The ground-state spin of Fe₈ as a sulfide-bridged trigonal prism with both ends capped

Sites 1, 8 are Fe³⁺ (s = 5/2); sites 2…7 are Fe²⁺ (s = 2). H = Σ J Sᵢ·Sⱼ over 15 bonds (model values, cm⁻¹):
J = 200 on 1–2, 1–3, 1–4, 5–8, 6–8, 7–8
J = 100 on 2–3, 2–4, 2–5, 3–4, 3–6, 4–7, 5–6, 5–7, 6–7
Without diagonalizing, which total spin from 0 to 17 has the least energy E(S)? M is the total Sᶻ.

Bounds, including those in the coupled state's steps, are rounded outwards (lower ones down, upper ones up). Differences and the percentage come from the printed bounds.

Lieb–Mattis fails on the loop 1–2–3–1, with its 3 antiferromagnetic bonds. A best collinear state turns 2, 3, 4, 8 down and frustrates 2–3, 2–4, 3–4, 5–6, 5–7, 6–7, for an energy −9600 + 2×2400 = −4800 and |M| = 0.

S(A) sums the spins on the sites A, and a ⊗ b → c gives the sizes of two spins and of their sum. In a coupled state Sᵢ acts as gᵢS(A) (projection theorem), with g = 1 at first. Joining A to B adds the energy K times the product S(A)·S(B), where K = Σ J gᵢgⱼ over the bonds between them:
  Align S(1,6) to 9/2: g = 4/9 for s = 2 and 5/9 for s = 5/2.
  Align S(2,8) to 9/2: g = 4/9 for s = 2 and 5/9 for s = 5/2.
  S(1,6) with S₃, 9/2 ⊗ 2 → 5/2: product (8.75 − 24.75 − 6)/2 = −11, K = 200×(5/9) + 100×(4/9) = 1400/9, energy −15400/9; g scales by (24.75 − 11)/8.75 = 11/7 and −4/7.
  S(1,3,6) with S₇, 5/2 ⊗ 2 → 9/2: product (24.75 − 8.75 − 6)/2 = 5, K = 100×(44/63) = 4400/63, energy 22000/63; g scales by (8.75 + 5)/24.75 = 5/9 and 4/9.
  S(2,8) with S₅, 9/2 ⊗ 2 → 5/2: product (8.75 − 24.75 − 6)/2 = −11, K = 100×(4/9) + 200×(5/9) = 1400/9, energy −15400/9; g scales by (24.75 − 11)/8.75 = 11/7 and −4/7.
  S(2,5,8) with S₄, 5/2 ⊗ 2 → 9/2: product (24.75 − 8.75 − 6)/2 = 5, K = 100×(44/63) = 4400/63, energy 22000/63; g scales by (8.75 + 5)/24.75 = 5/9 and 4/9.
  S(1,3,6,7) with S(2,4,5,8), 9/2 ⊗ 9/2 → 0: product (0 − 24.75 − 24.75)/2 = −24.75, K = 2×200×(220/567)×(275/567) + 2×200×(4/9)×(275/567) + 2×100×(−20/63)×(220/567) + 2×100×(−20/63)×(4/9) + 100×(4/9)×(4/9) > 128.397, energy < −3177.8.
So min E ≤ −2×15400/9 + 2×22000/63 − 3177.8 < −5901.6, with S = 0. A matrix-product state certifies E(0) ≤ −6253.3. Any sector with a lower bound above that is out.

Split H − 600M into solvable pieces, whose minima add up to a lower bound. M′ is a piece's own M:
  100 S₂·S₅ − 200M′ is least at 2 ⊗ 2 → 1: 100×(−5) − 200×1 = −700; likewise S₃·S₆ and S₄·S₇
  50 S(1,2,3)² − 200M′ is least at spin 3/2: 50×3.75 − 200×(3/2) = −112.5; likewise S(1,2,4)², S(1,3,4)², S(5,6,8)², S(5,7,8)² and S(6,7,8)²
Bonds in several pieces get their full J: 2×100 = 200 on 1–2 (and bonds equivalent by symmetry). The pieces' fields total 3×200 = 600 on every site. Subtract the squares' s(s+1) terms, 6225. The sum is −3×700 − 6×112.5 − 6225 = −9000, so at M = S, E(S) ≥ −9000 + 600S. That reaches −6253.3 at S ≈ 4.58, and excludes S ≥ 5.

A moment bound minimizes ⟨H⟩ requiring only ⟨O†O⟩ ≥ 0 for spin polynomials O of a given degree (at degree 3, scalars and vectors on connected sites), and that S² acts as S(S+1) in the moments used. Optimality adds two facts about a sector's lowest state: ⟨[H, Sᵢ·Sⱼ×Sₖ]⟩ = 0, and ⟨[O, [H, O]]⟩ ≥ 0 for O = Σ c Sᵢ·Sⱼ. Certified bounds on E(S) (costs are for S = 0), with a dash where one wasn't run:
S | multiplets | degree 1 (6 moments, <0.1 s) ≥ | degree 2 (59, <0.1 s) ≥ | + optimality (59, <0.1 s) ≥ | + degree 3 (305, 0.7 s) ≥ | trial ≤
0 | 1325 | −7100.1 | −6339.3 | −6319.0 | −6258.3 | −6253.3
1 | 3785 | −7020.1 | −6258.9 | −6239.2 | −6175.8 | −6159.9
2 | 5720 | −6860.1 | −6094.6 | – | – | –
3 | 6910 | −6620.1 | −5846.1 | – | – | –
4 | 7285 | −6300.1 | −5512.7 | – | – | –
The spins not listed are already excluded.

Degree 1 removes none; degree 2 removes S = 2, 3 and 4; optimality removes S = 1. E(0) is enclosed to 5 cm⁻¹ (0.080% of 6253.3). So the ground state has S = 0, as the collinear state suggests. The lowest level of another spin lies between −6175.8 + 6253.3 = 77.5 and −6159.9 + 6258.3 = 98.4 cm⁻¹ higher.

Uncertified, symmetrized ⟨Sᵢ·Sⱼ⟩ at S = 0 in the last relaxation (trial state in brackets), for one bond of each symmetry class: −4.89 (−4.90) on 1–2, 1.92 (1.96) on 2–3, −5.15 (−5.16) on 2–5.